Anticommuting sets for a cluster–Ising model on an infinite two-leg ladder

Each site has a spin ½ with Pauli matrices X, Y, Z, and a string is a product of these. H is the sum of h over all shifts of the site numbers by multiples of 2. Enclose the ground-state energy per cell, e₀, for
  (a) h = −3Z₁X₃Z₄Z₅ − 3Z₂Z₃X₄Z₆ − 2Z₁Z₂ − Z₁Z₃ − Z₂Z₄
  (b) h = −2Z₁X₃Z₄Z₅ − 2Z₂Z₃X₄Z₆ − X₁X₂ − X₁X₃ − X₂X₄
  (c) h = −4Z₁X₃Z₄Z₅ − 4Z₂Z₃X₄Z₆ − X₁X₂ − X₁X₃ − X₂X₄
  (d) h = −2Z₁X₃Z₄Z₅ − 2Z₂Z₃X₄Z₆ − 3Y₁Y₂ − 3Y₁Y₃ − 3Y₂Y₄

Bounds are rounded outwards (lower ones down, upper ones up). Percentages come from the rounded numbers as printed.

(a) Giving each term its own lowest eigenvalue, e₀ ≥ −10. After averaging the state over shifts, a string and its shifts have the same mean. These terms anticommute:
  Z₁X₃Z₄Z₅ with Z₁Z₃, Z₃Z₄, Z₃Z₅
  Z₂Z₃X₄Z₆ with Z₂Z₄, Z₃Z₄, Z₄Z₆
A sum Σ aP of mutually anticommuting strings squares to Σ a², so it is at least −√(Σ a²). Splitting the terms into such groups,
  −Z₂Z₄ − 3Z₂Z₃X₄Z₆ ≥ −√(1 + 9) = −√10
  −2Z₃Z₄ − 3Z₁X₃Z₄Z₅ ≥ −√(4 + 9) = −√13
  −Z₁Z₃ ≥ −1
and e₀ ≥ −1 − √10 − √13 ≥ −7.7679.

Putting a = ⟨P⟩ gives Σ⟨P⟩² ≤ 1 on any such set. These inequalities can be added with weights, even where the sets overlap. The weighted sets
  1 × {Z₁X₃Z₄Z₅, Z₁Z₃}
  1 × {Z₁X₃Z₄Z₅, Z₃Z₄}
  1 × {Z₂Z₃X₄Z₆, Z₂Z₄}
  1 × {Z₂Z₃X₄Z₆, Z₃Z₄}
add up to 2⟨Z₁X₃Z₄Z₅⟩² + 2⟨Z₂Z₃X₄Z₆⟩² + 2⟨Z₁Z₂⟩² + ⟨Z₁Z₃⟩² + ⟨Z₂Z₄⟩² ≤ 4. By Cauchy–Schwarz, with each squared coupling divided by its coefficient in that sum,
  ⟨h⟩² ≤ 4·(9/2 + 9/2 + 4/2 + 1 + 1) = 52,
so e₀ ≥ −2√13 ≥ −7.2112.

For an upper bound, start from the uniform mixture with Z₁X₃Z₄Z₅ = Z₂Z₃X₄Z₆ = 1, repeated every two sites. With c = cos θ and s = sin θ, U = exp(iθG/2) has U†PU = cP + i·sPG if P anticommutes with G. Apply U, with all its repeats, for
  G = Z₂Y₄Z₆, c₁ = 24/25, s₁ = 7/25
Only products of the fixed strings have nonzero means in the starting state, so ⟨Z₁X₃Z₄Z₅⟩ = ⟨Z₂Z₃X₄Z₆⟩ = c₁ = 24/25, ⟨Z₁Z₂⟩ = s₁ = 7/25, ⟨Z₁Z₃⟩ = ⟨Z₂Z₄⟩ = 0. This gives ⟨h⟩ = −3·(24/25) − 3·(24/25) − 2·(7/25) = −6.32.

Hence −7.2112 ≤ e₀ ≤ −6.32, a gap of 14% of the trial energy's depth below the spectrum's mean (at 0). A ring of 12 sites gives −6.570 (uncertified).

(b) Term by term, e₀ ≥ −7. These terms anticommute:
  Z₁X₃Z₄Z₅ with X₁X₂, X₁X₃, X₂X₄, X₃X₄, X₃X₅, X₄X₆, X₅X₆, X₅X₇
  Z₂Z₃X₄Z₆ with X₁X₂, X₁X₃, X₂X₄, X₃X₄, X₃X₅, X₄X₆, X₅X₆, X₆X₈
  X₁X₃ with Z₃X₅Z₆Z₇
  X₂X₄ with Z₄Z₅X₆Z₈
Grouping the terms,
  −X₁X₃ − 2Z₁X₃Z₄Z₅ ≥ −√(1 + 4) = −√5
  −X₂X₄ − 2Z₂Z₃X₄Z₆ ≥ −√(1 + 4) = −√5
  −X₁X₂ ≥ −1
and e₀ ≥ −1 − 2√5 ≥ −5.4722.

The weighted sets
  2 × {Z₁X₃Z₄Z₅, X₁X₂}
  1 × {Z₁X₃Z₄Z₅, X₁X₃}
  1 × {Z₂Z₃X₄Z₆, X₁X₃}
  2 × {Z₂Z₃X₄Z₆, X₂X₄}
add up to 3⟨Z₁X₃Z₄Z₅⟩² + 3⟨Z₂Z₃X₄Z₆⟩² + 2⟨X₁X₂⟩² + 2⟨X₁X₃⟩² + 2⟨X₂X₄⟩² ≤ 6. By Cauchy–Schwarz,
  ⟨h⟩² ≤ 6·(4/3 + 4/3 + 1/2 + 1/2 + 1/2) = 25,
so e₀ ≥ −5.

For an upper bound, take the uniform mixture with Z₁X₃Z₄Z₅ = Z₂Z₃X₄Z₆ = 1, repeated every two sites. Only products of the fixed strings have nonzero means, so ⟨X₁X₂⟩ = ⟨X₁X₃⟩ = ⟨X₂X₄⟩ = 0. This gives ⟨h⟩ = −2 − 2 = −4.

Hence −5 ≤ e₀ ≤ −4, a gap of 25% of the trial energy's depth below the spectrum's mean (at 0). A ring of 12 sites gives −4.178.

(c) Term by term, e₀ ≥ −11. Grouping the terms,
  −X₁X₃ − 4Z₁X₃Z₄Z₅ ≥ −√(1 + 16) = −√17
  −X₂X₄ − 4Z₂Z₃X₄Z₆ ≥ −√(1 + 16) = −√17
  −X₁X₂ ≥ −1
and e₀ ≥ −1 − 2√17 ≥ −9.2463.

The weighted sets
  2 × {Z₁X₃Z₄Z₅, X₁X₂}
  1 × {Z₁X₃Z₄Z₅, X₁X₃}
  1 × {Z₂Z₃X₄Z₆, X₁X₃}
  2 × {Z₂Z₃X₄Z₆, X₂X₄}
add up to 3⟨Z₁X₃Z₄Z₅⟩² + 3⟨Z₂Z₃X₄Z₆⟩² + 2⟨X₁X₂⟩² + 2⟨X₁X₃⟩² + 2⟨X₂X₄⟩² ≤ 6. By Cauchy–Schwarz,
  ⟨h⟩² ≤ 6·(16/3 + 16/3 + 1/2 + 1/2 + 1/2) = 73,
so e₀ ≥ −√73 ≥ −8.5441.

For an upper bound, take the uniform mixture with Z₁X₃Z₄Z₅ = Z₂Z₃X₄Z₆ = 1, repeated every two sites. Then ⟨X₁X₂⟩ = ⟨X₁X₃⟩ = ⟨X₂X₄⟩ = 0. This gives ⟨h⟩ = −4 − 4 = −8.

Hence −8.5441 ≤ e₀ ≤ −8, a gap of 6.8% of the trial energy's depth below the spectrum's mean (at 0). A ring of 12 sites gives −8.066.

(d) Term by term, e₀ ≥ −13. These terms anticommute:
  Z₁X₃Z₄Z₅ with Y₁Y₂, Y₂Y₄, Y₄Y₆, Y₅Y₆, Y₅Y₇
  Z₂Z₃X₄Z₆ with Y₁Y₂, Y₁Y₃, Y₃Y₅, Y₅Y₆, Y₆Y₈
  Y₁Y₃ with Z₃X₅Z₆Z₇
  Y₂Y₄ with Z₄Z₅X₆Z₈
Grouping the terms,
  −3Y₁Y₃ − 2Z₂Z₃X₄Z₆ ≥ −√(9 + 4) = −√13
  −3Y₂Y₄ − 2Z₁X₃Z₄Z₅ ≥ −√(9 + 4) = −√13
  −3Y₁Y₂ ≥ −3
and e₀ ≥ −3 − 2√13 ≥ −10.2112.

The weighted sets
  1 × {Z₁X₃Z₄Z₅, Y₁Y₂}
  2 × {Z₁X₃Z₄Z₅, Y₂Y₄}
  1 × {Z₂Z₃X₄Z₆, Y₁Y₂}
  2 × {Z₂Z₃X₄Z₆, Y₁Y₃}
add up to 3⟨Z₁X₃Z₄Z₅⟩² + 3⟨Z₂Z₃X₄Z₆⟩² + 2⟨Y₁Y₂⟩² + 2⟨Y₁Y₃⟩² + 2⟨Y₂Y₄⟩² ≤ 6. By Cauchy–Schwarz,
  ⟨h⟩² ≤ 6·(4/3 + 4/3 + 9/2 + 9/2 + 9/2) = 97,
so e₀ ≥ −√97 ≥ −9.8489.

For an upper bound, take the state (unnormalized, with Z = 1 on ↑), repeated every two sites:
  |↑↑⟩ + i|↑↓⟩ + i|↓↑⟩ − |↓↓⟩ on sites 1 and 2, with ⟨Y₁⟩ = ⟨Y₂⟩ = ⟨Y₁Y₂⟩ = 1, ⟨Z₁⟩ = ⟨Z₂⟩ = ⟨X₁Z₂⟩ = ⟨Z₁X₂⟩ = 0
A term's mean is the product of its parts' means in the blocks. This gives ⟨h⟩ = −3 − 3 − 3 = −9.

Hence −9.8489 ≤ e₀ ≤ −9, a gap of 9.4% of the trial energy's depth below the spectrum's mean (at 0). A ring of 12 sites gives −9.225.